A rank-one comparison for the transverse-field Ising model on a hexagon

Each site has a spin ½ with Pauli matrices X, Y, Z, and a string is a product of these. Enclose the lowest eigenvalue E₀ of
  (a) H = 2Z₁Z₂ + Z₁Z₆ + Z₂Z₃ + 2Z₃Z₄ + Z₄Z₅ + 2Z₅Z₆ − 3X₁ − 3X₂ − 3X₃ − 3X₄ − 3X₅ − 3X₆
  (b) H = −Z₁Z₂ − 2Z₁Z₆ − 2Z₂Z₃ − Z₃Z₄ − 2Z₄Z₅ − Z₅Z₆ − 4X₁ − 4X₂ − 4X₃ − 4X₄ − 4X₅ − 4X₆

Bounds, including intermediate ones, are rounded outwards (lower ones down, upper ones up). Percentages come from the rounded numbers as printed.

(a) Write H = T + V, with T the field. Flipping all spins changes neither. In the Z basis and in binary order from all up, with the first spin kept up, V = 9, 3, 3, 5, 3, −3, 1, 3, 3, −3, −3, −1, 5, −1, 3, 5, 3, −3, −3, −1, −3, −9, −5, −3, 1, −5, −5, −3, 3, −3, 1, 3. Adding the two minima gives E₀ ≥ −18 − 9 = −27.

By Perron–Frobenius the ground state is even under that flip, and an even excitation of T's ground state φ reverses at least two X's. In the even sector, T's lowest level is −18 and its next is Δ = 2(3 + 3) = 12 higher, so there T ≥ −6 − 12|φ⟩⟨φ|. With D = V + 13.37, this gives H + 19.37 ≥ D − Δ|φ⟩⟨φ|. As D is positive, the right side is nonnegative just when ⟨φ|D⁻¹|φ⟩ ≤ 1/Δ, and φ weights all configurations equally. Counting equal values of V together, 32⟨φ|D⁻¹|φ⟩ is
  1/4.37 + 3/8.37 + 9/10.37 + 3/12.37 + 3/14.37 + 9/16.37 + 3/18.37 + 1/22.37 ≤ 2.6643 ≤ 32/12,
which proves E₀ ≥ −19.37.

For an upper bound, take these blocks side by side (unnormalized, with Z = 1 on ↑):
  3|↑↑⟩ + 4|↑↓⟩ + 4|↓↑⟩ + 3|↓↓⟩ on sites 1 and 2, with ⟨X₁⟩ = ⟨X₂⟩ = 24/25, ⟨Z₁⟩ = ⟨Z₂⟩ = 0, ⟨Z₁Z₂⟩ = −7/25
  3|↑↑⟩ + 4|↑↓⟩ + 4|↓↑⟩ + 3|↓↓⟩ on sites 3 and 4, with ⟨X₃⟩ = ⟨X₄⟩ = 24/25, ⟨Z₃⟩ = ⟨Z₄⟩ = 0, ⟨Z₃Z₄⟩ = −7/25
  3|↑↑⟩ + 4|↑↓⟩ + 4|↓↑⟩ + 3|↓↓⟩ on sites 5 and 6, with ⟨X₅⟩ = ⟨X₆⟩ = 24/25, ⟨Z₅⟩ = ⟨Z₆⟩ = 0, ⟨Z₅Z₆⟩ = −7/25
A term's mean is the product of its parts' means in the blocks. This gives ⟨H⟩ = 2·(−7/25) + 2·(−7/25) + 2·(−7/25) − 3·(24/25) − 3·(24/25) − 3·(24/25) − 3·(24/25) − 3·(24/25) − 3·(24/25) = −18.96.

Hence −19.37 ≤ E₀ ≤ −18.96, a gap of 43% of the trial energy's depth below the lowest level of the field alone (at −18). Numerically (uncertified) E₀ ≈ −19.2574, so the upper bound has 73% of the slack.

(b) Now V = −9, −3, −3, −1, −3, 3, −5, −3, −3, 3, 3, 5, −1, 5, −3, −1, −3, 3, 3, 5, 3, 9, 1, 3, −5, 1, 1, 3, −3, 3, −5, −3. Adding the two minima gives E₀ ≥ −24 − 9 = −33.

In the even sector, T's lowest level is −24 and its next is Δ = 2(4 + 4) = 16 higher, so there T ≥ −8 − 16|φ⟩⟨φ|. With D = V + 16.98, this gives H + 24.98 ≥ D − Δ|φ⟩⟨φ|. Then 32⟨φ|D⁻¹|φ⟩ is
  1/7.98 + 3/11.98 + 9/13.98 + 3/15.98 + 3/17.98 + 9/19.98 + 3/21.98 + 1/25.98 ≤ 1.9996 ≤ 32/16,
which proves E₀ ≥ −24.98.

For an upper bound, take these blocks side by side:
  4|↑↑⟩ + 3|↑↓⟩ + 3|↓↑⟩ + 4|↓↓⟩ on sites 1 and 6, with ⟨X₁⟩ = ⟨X₆⟩ = 24/25, ⟨Z₁⟩ = ⟨Z₆⟩ = 0, ⟨Z₁Z₆⟩ = 7/25
  4|↑↑⟩ + 3|↑↓⟩ + 3|↓↑⟩ + 4|↓↓⟩ on sites 2 and 3, with ⟨X₂⟩ = ⟨X₃⟩ = 24/25, ⟨Z₂⟩ = ⟨Z₃⟩ = 0, ⟨Z₂Z₃⟩ = 7/25
  4|↑↑⟩ + 3|↑↓⟩ + 3|↓↑⟩ + 4|↓↓⟩ on sites 4 and 5, with ⟨X₄⟩ = ⟨X₅⟩ = 24/25, ⟨Z₄⟩ = ⟨Z₅⟩ = 0, ⟨Z₄Z₅⟩ = 7/25
This gives ⟨H⟩ = −2·(7/25) − 2·(7/25) − 2·(7/25) − 4·(24/25) − 4·(24/25) − 4·(24/25) − 4·(24/25) − 4·(24/25) − 4·(24/25) = −24.72.

Hence −24.98 ≤ E₀ ≤ −24.72, a gap of 36% of the trial energy's depth below the lowest level of the field alone (at −24). Numerically E₀ ≈ −24.9390, so the upper bound has 84% of the slack.